Extended Bose–Hubbard model on the square bilayer at filling 1/3

Each site of the infinite square bilayer (one layer directly above the other) holds any number of bosons, n = b†b. A site has 4 in-plane bonds and 1 interlayer bond.
H = −Σ_in-plane K_ij − 2 Σ_interlayer K_ij + 3 Σ_in-plane n_i n_j + 6 Σ_interlayer n_i n_j + Σ u_i, with K_ij = b_i†b_j + h.c. and u = 30n(n − 1).
Bound e, the lowest energy per site at mean density ⟨n⟩ = 1/3.

Bounds and percentage ranges are rounded outwards (lower ends down, upper ends up). Gaps and other percentages come from the printed numbers.

Anderson's bound writes H as a sum of overlapping cluster Hamiltonians h, each at least its lowest level. A chemical potential handles the density: replacing u by v = u + 6n shifts e by 2. Each h conserves N = Σ n, so small N can be diagonalized (levels at or near the minimum are rounded down, to certified floors). For the tail of large N, h is bounded by a sum of one-site floors, since ±K_ij ≤ n_i + n_j, and n_i n_j ≥ 0.
An in-plane bond has h = −K₁₂ + 3n₁n₂ + (1/6)(v₁ + v₂). On |1, 1⟩, |2, 0⟩ (symmetrized) it is [5, −2; −2, 12]. For N = 0…2 the lowest levels are 0, −0.0001, 4.469. For whole n the floor is 5n² − 5n ≥ 0 on each end, so h ≥ 0 for all N.
An interlayer bond has 2 times the h of an in-plane bond.
So e ≥ −2 + 2 × (−0.0001) + 1/2 × (−0.0002) ≥ −2.001.

For the star of bonds around a site, let h be 0.51u − 0.27n at the centre, plus the mean of 0.39u − 1.17n − 2K + 6n n_centre over its 4 in-plane neighbours, plus 0.1u − 0.14n − K + 3n n_centre for its interlayer neighbour. For N = 0…4 the lowest levels are 0, −1.6596, −1.659, −1.658, −1.656, and none is below −1.626 from there to N = 7. For whole n the floor is 15.3n² − 18.57n ≥ 5n − 8.27 on the centre, 2.925n² − 3.7175n ≥ 5n − 5.7925 on each of 4 tips and 3n² − 4.14n ≥ 5n − 6.28 on one tip, so h ≥ 5N − 37.72, which is at least 2.28 from N = 8 on. The stars add up to H with u replaced by u − 1.58n, so e ≥ 79/150 − 1.6596 ≥ −1.133.

Trial states bound e from above. The best Gutzwiller product of one-site states that was found has probabilities P(0), P(1), … ≈ 0.483, 0.516, 0.001, <0.001, … with |⟨b⟩| = 0.54 on 2 of 4 sites, and 0.852, 0.147, 0.001, <0.001, … with |⟨b⟩| = 0.37 on 2 of 4 sites. From its unrounded amplitudes, on-site energy 0.055, neighbours' interaction 0.693 and hopping −1.18 give e ≤ −0.432. Products of clusters of 2 sites, holding all the interlayer bonds, give −0.636. Those of 4 sites, holding 1/4 of the in-plane bonds and all the interlayer bonds, give −0.689.

In the table, a cluster's bonds first have equal weights within a class, each with its share of its ends. Then each u, n, K_ij and n_i n_j gets its own weight. The chemical potential is optimized for every entry. Sectors up to the listed N are certified one by one, on symmetric states, which hold the lowest level by Perron–Frobenius. A double star is a bond and every bond that touches it. 'With all neighbours' adds every adjacent site, and all bonds among them. Gaps from the reweighted bounds to −0.689 are relative to T = 1.45, the size of the hopping energy in the cluster product.
clusters | sites | N ≤ | states in the largest sector | e ≥ (equal) | e ≥ (reweighted) | gap | seconds
bonds | 2, 2 | 24 | 13 | −2.001 | −2.001 | 90% | 0.2
4-rings | 4, 4 | 5 | 14 | −1.481 | −1.451 | 53% | 0.1
stars | 6 | 7 | 109 | −1.406 | −1.133 | 31% | 0.2
double stars | 10, 10 | 13 | 24225 | −1.256 | −1.052 | 25% | 10
bonds with all neighbours | 10, 10 | 13 | 131384 | −1.246 | −1.010 | 22% | 82

Once averaged over the lattice's symmetries, a state has the same ⟨n⟩, ⟨u⟩ and ⟨K⟩ throughout each class, and reweighting exploits that. The optimum of the equally weighted bonds with all neighbours has these uncertified averages:
part | averages | its best share of the class's u or K
α: 2 sites of degree 5 | ⟨n⟩ = 0.30, ⟨u⟩ = 0.032 | 0.01
β: 2 sites of degree 1 | ⟨n⟩ = 0.14, ⟨u⟩ = 0.009 | <0.01
γ: 4 sites of degree 2 | ⟨n⟩ = 0.36, ⟨u⟩ = 0.024 | <0.01
δ: 2 sites of degree 2 | ⟨n⟩ = 0.34, ⟨u⟩ = 0.022 | <0.01
1 in-plane bond α–α | ⟨K⟩ = 0.36 | 0.01
2 in-plane bonds α–β | ⟨K⟩ = 0.38 | <0.01
4 in-plane bonds α–γ | ⟨K⟩ = 0.46 | <0.01
2 interlayer bonds α–δ | ⟨K⟩ = 0.51 | <0.01
2 in-plane bonds γ–γ | ⟨K⟩ = 0.66 | <0.01
1 in-plane bond δ–δ | ⟨K⟩ = 0.60 | <0.01
ε: 2 sites of degree 5 | ⟨n⟩ = 0.17, ⟨u⟩ = 0.020 | 0.63
ζ: 8 sites of degree 2 | ⟨n⟩ = 0.46, ⟨u⟩ = 0.017 | 0.36
1 interlayer bond ε–ε | ⟨K⟩ = 0.25 | 1.00
8 in-plane bonds ε–ζ | ⟨K⟩ = 0.33 | 0.99
4 interlayer bonds ζ–ζ | ⟨K⟩ = 0.89 | <0.01
After reweighting, ⟨u⟩ = 0.004 to 0.041 on sites, ⟨K⟩ = 0.48 to 0.51 on in-plane bonds and ⟨K⟩ = 0.53 to 0.57 on interlayer bonds. Leaving the weights of n, of u or of the bonds unoptimized gives −1.042, −1.032 or −1.162. With all weights free, also making equivalent sites agree on every P(n) up to n = 4 adds nothing visible. Thus −1.010 ≤ e ≤ −0.689, and the Gutzwiller bound is too high by 17% to 40% of T.

With the hopping scaled by s, using reweighted stars:
s | e ≥ | Gutzwiller e ≤ | its largest |⟨b⟩|
1/4 | −0.260 | −0.021 | 0.47
1/2 | −0.530 | −0.087 | 0.49
3/4 | −0.814 | −0.212 | 0.51
5/4 | −1.563 | −0.797 | 0.51
3/2 | −2.003 | −1.185 | 0.51
2 | −2.897 | −1.984 | 0.52
As e is concave in s, the true hopping energy at s = 1 is at least (−2.897 + 0.689)/1 = −2.208 and at most (−0.689 + 0.26)/0.75 = −0.572.